Bounds from closed walks for the Hubbard model on the Bernal bilayer of honeycomb lattices at n = 1

Spin-½ electrons move on an infinite two-dimensional lattice with sites A, B, C and D in each cell. Each cell's bonds, with the far end's cell offset in brackets, are of two types:
  α (in the layers): A–B, C–D, B–A(1,0), D–C(1,0), B–A(0,1), D–C(0,1), with t = 1
  β (between the layers): B–C, with t = 0.5
Coordination numbers are 3 for A and D, and 4 for B and C.

  H = −Σ_bonds t T_ij + Σ_sites U d_i,

with T_ij = Σ_σ (c†_iσ c_jσ + h.c.), n_i = n_i↑ + n_i↓ and d_i = n_i↑ n_i↓. Here U = 2. There is n = 1 electron per site, and e is the ground-state energy per site. What do closed walks prove about e and ⟨d⟩?

Bounds are rounded outwards (lower ones down, upper ones up). Gaps come from the printed bounds, as does the percentage after “at least”, which is rounded down.

The Langer–Mattis bound. The lattice is bipartite, with A and C on one side and B and D on the other, so averaging over particle–hole conjugation makes every ⟨n_iσ⟩ = ½. Then b_iσ = (2n_i,−σ − 1)c_iσ has {b, b†} = 1 and ⟨{c, b†}⟩ = 0, so c and b obey Pauli's principle as two orbitals would. Since d = (c†b + b†c)/4 + n_σ/2, H is quadratic in them apart from U/4 per site, and a level ε of the hopping matrix gives the block [[ε, 0.25], [0.25, 0]] for each spin. Filling the negative levels gives
  e ≥ 0.5 − avg √(ε² + 0.25),
where avg is the mean over that matrix's spectrum. The Fermi sea in a staggered magnetic field ±Δ has ⟨d_i⟩ = ¼ − m_i², m_i being its staggered shift of ⟨n_i↑⟩. With |U|m² ≥ 2Δm − Δ²/|U|,
  e ≤ 0.5 + Δ²/2 − avg √(ε² + Δ²).

At wave vector k the levels solve ε⁴ − (6.25 + 4 cos k₁ + 4 cos k₂ + 4 cos(k₁ − k₂))ε² + 15 + 16 cos k₁ + 16 cos k₂ + 2 cos 2k₁ + 4 cos(k₁ + k₂) + 16 cos(k₁ − k₂) + 2 cos 2k₂ + 4 cos(2k₁ − k₂) + 4 cos(k₁ − 2k₂) + 2 cos(2k₁ − 2k₂) = 0. Let w count the walks of j steps to each site, weighted by the product of their t. Then Σw², averaged over the start, is M_2j = avg ε^2j.
  From A (and likewise D), by j:
    1: 1 on B(−1,0), B(0,−1), B. Σw² = 3.
    2: 3 on A; 1 on A(−1,0), A(−1,1), A(0,−1), A(0,1), A(1,−1), A(1,0); 0.5 on C(−1,0), C(0,−1), C. Σw² = 15.75.
    3: 5.25 on B(−1,0), B(0,−1), B; 2 on B(−1,−1), B(−1,1), B(1,−1); 1 on B(−2,0), B(−2,1), D(−1,−1), D(−1,0), B(0,−2), D(0,−1), B(0,1), B(1,−2), B(1,0); 0.5 on D(−2,0), D(0,−2), D. Σw² = 104.4375.
    4: 15.75 on A; 8.25 on 6 sites; 5.125 on 3 sites; 2 on 9 sites; 1 on 12 sites. Σw² ≈ 783.23.
    5: 34.8125 on 3 sites; 19.5 on 3 sites; 12.25 on 3 sites; 11.75 on 6 sites; 7.125 on 3 sites; 3 on 12 sites; 2 on 3 sites; 1 on 12 sites. Σw² ≈ 6339.3.
  From B (and likewise C), by j:
    1: 1 on A, A(0,1), A(1,0); 0.5 on C. Σw² = 3.25.
    2: 3.25 on B; 1 on B(−1,0), B(−1,1), B(0,−1), B(0,1), B(1,−1), B(1,0); 0.5 on D(−1,0), D(0,−1), D. Σw² = 17.3125.
    3: 5.25 on A, A(0,1), A(1,0); 3.125 on C; 2 on A(−1,1), A(1,−1), A(1,1); 1 on A(−1,0), C(−1,0), C(−1,1), A(−1,2), A(0,−1), C(0,−1), C(0,1), A(0,2), C(1,−1), C(1,0), A(2,−1), A(2,0). Σw² ≈ 116.45.
    4: 17.3125 on B; 8.75 on 6 sites; 5.125 on 3 sites; 2 on 9 sites; 1 on 12 sites. Σw² ≈ 885.89.
Carried on to j = 6, this gives M_2 = (2 × 3 + 2 × 3.25)/4 = 3.125, M_4 = (2 × 15.75 + 2 × 17.3125)/4 = 16.53125, M_6 = 14137/128, M_8 ≈ 834.56, M_10 ≈ 6799.3 and M_12 ≈ 58287. Numbers marked ≈ are rounded from exact fractions, which the later steps use.

In x = ε², the square root has negative even derivatives and positive odd ones. So Gauss's quadrature overestimates its mean, and Radau's, with an extra node at x = 0, underestimates it.
  One Gauss node, at M_2: e ≥ 0.5 − √(3.125 + 0.25) ≥ −1.3372.
  One Radau node, at M_4/M_2 = 5.29 with weight M_2²/M_4 = 625/1058, and Δ = 0.5: 0.5 + 0.125 − (433/1058) × 0.5 − (625/1058)√(5.29 + 0.25) gives e ≤ −0.9700.
More nodes are zeros of the orthogonal polynomials P_(j+1) = εP_j − a_j P_(j−1), with a_j = 3.125, 2.165, 36792/10825, ≈2.1966, ≈3.3901, ≈2.2833. An equation with ≈ has rounded coefficients, and the nodes solve the exact one. Each sum is of weight × square root, and its bound is certified from unrounded values.
  Gauss, to M_6: 1732x² − 15049x + 18396 = 0 at 1.47167 and 7.21713; 0.71224 × 1.31212 + 0.28776 × 2.73260 ≈ 1.72088, so e ≥ −1.2209.
  Radau, to M_8, Δ = 0.37: 6132x² − 66749x + 136382 = 0 at 2.72575 and 8.15961; 0.21382 × 0.37000 + 0.60545 × 1.69194 + 0.18073 × 2.88037 ≈ 1.62407, so e ≤ −1.0556.
  Gauss, to M_10: x³ − 14.275x² + 51.697x − 36.007 ≈ 0 at 0.91110, 4.41707 and 8.94732; 0.50714 × 1.07754 + 0.38560 × 2.16034 + 0.10726 × 3.03271 ≈ 1.70478, so e ≥ −1.2048.
  Radau, to M_12, Δ = 0.27: x³ − 16.559x² + 76.552x − 86.791 ≈ 0 at 1.68605, 5.48086 and 9.39188; 0.12511 × 0.27000 + 0.51601 × 1.32625 + 0.28523 × 2.35664 + 0.07365 × 3.07649 ≈ 1.61691, so e ≤ −1.0804.
Walks of 16 steps give −1.2006 ≤ e ≤ −1.0898, and of 24 steps give −1.1988 ≤ e ≤ −1.0966, and of 32 steps give −1.1985 ≤ e ≤ −1.0986, in <0.1 s. By Radau's rule the lower formula is at most −1.1983.

Anderson's bound instead spreads one cell of H − μN over equivalent terms of an operator h on the sites A00 B00 C00 A01 B01 A10, numbered from 1, and takes its lowest level over all particle numbers. Sites are named by position, so B10 is site B of cell (1,0). The best weights, at μ = 1, round to
  h = −3.57(T_12 + T_26)/2 − 2.17 T_24 − 0.26 T_45 − 0.5 T_23 + 0.64(d_1 + d_6)/2 + 3.36 d_4 + 4.3 d_2 − 0.01 d_3 − 0.29 d_5 − 0.32(n_1 + n_6)/2 − 1.68 n_4 − 2.15 n_2 + 0.01 n_3 + 0.14 n_5.
With 0, 1, 2, … electrons the lowest levels are about 0.00, −4.97, −8.68, −9.32, −9.435, −9.455, −9.452, −9.446, −9.434, −9.32, −8.68, −4.97, 0.00. The proved minimum gives e ≥ [−9.4548 + 1 × 4]/4 = −1.3637. A separate certificate, not shown, has less rounded coefficients, and its own minimum over all particle numbers gives −1.3627.
Below, U varies, and the best bounds' gap is relative to |upper bound|.
U | Langer–Mattis | cluster | upper bound | gap
0.5 | −1.4839 | −1.6443 | −1.4722 | 0.79%
1 | −1.3780 | −1.5450 | −1.3474 | 2.3%
2 | −1.1985 | −1.3627 | −1.0986 | 9.1%
4 | −0.9353 | −1.0557 | −0.6976 | 34%
8 | −0.6285 | −0.6515 | −0.3782 | 66%
The cluster is better in no row. At large U the two formulas tend to −6.25/|U| and −3.125/|U|.

At U = 2, a Hartree–Fock state with no appreciable local spins and about equal densities on equivalent sites improves the upper bound to −1.1006, so at least 2% of the gap between the two 32-step bounds lies on the upper side. Thus −1.1985 ≤ e ≤ −1.1006. The lower bound comes from walks of 32 steps, by a separate certificate that is not shown. Since e is concave in U with slope ⟨d⟩, the chord to U = 4 gives ⟨d⟩ ≥ (−0.9353 + 1.1006)/2 ≥ 0.082, and that to U = 0 gives ⟨d⟩ ≤ (−1.1006 + 1.6023)/2 ≤ 0.251, no better than the obvious ¼. The bound −1.6023 at U = 0 is from the same Gauss rule. Uncertified, the 32-step lower bound's slope is 0.161, and the best trial state has 0.250.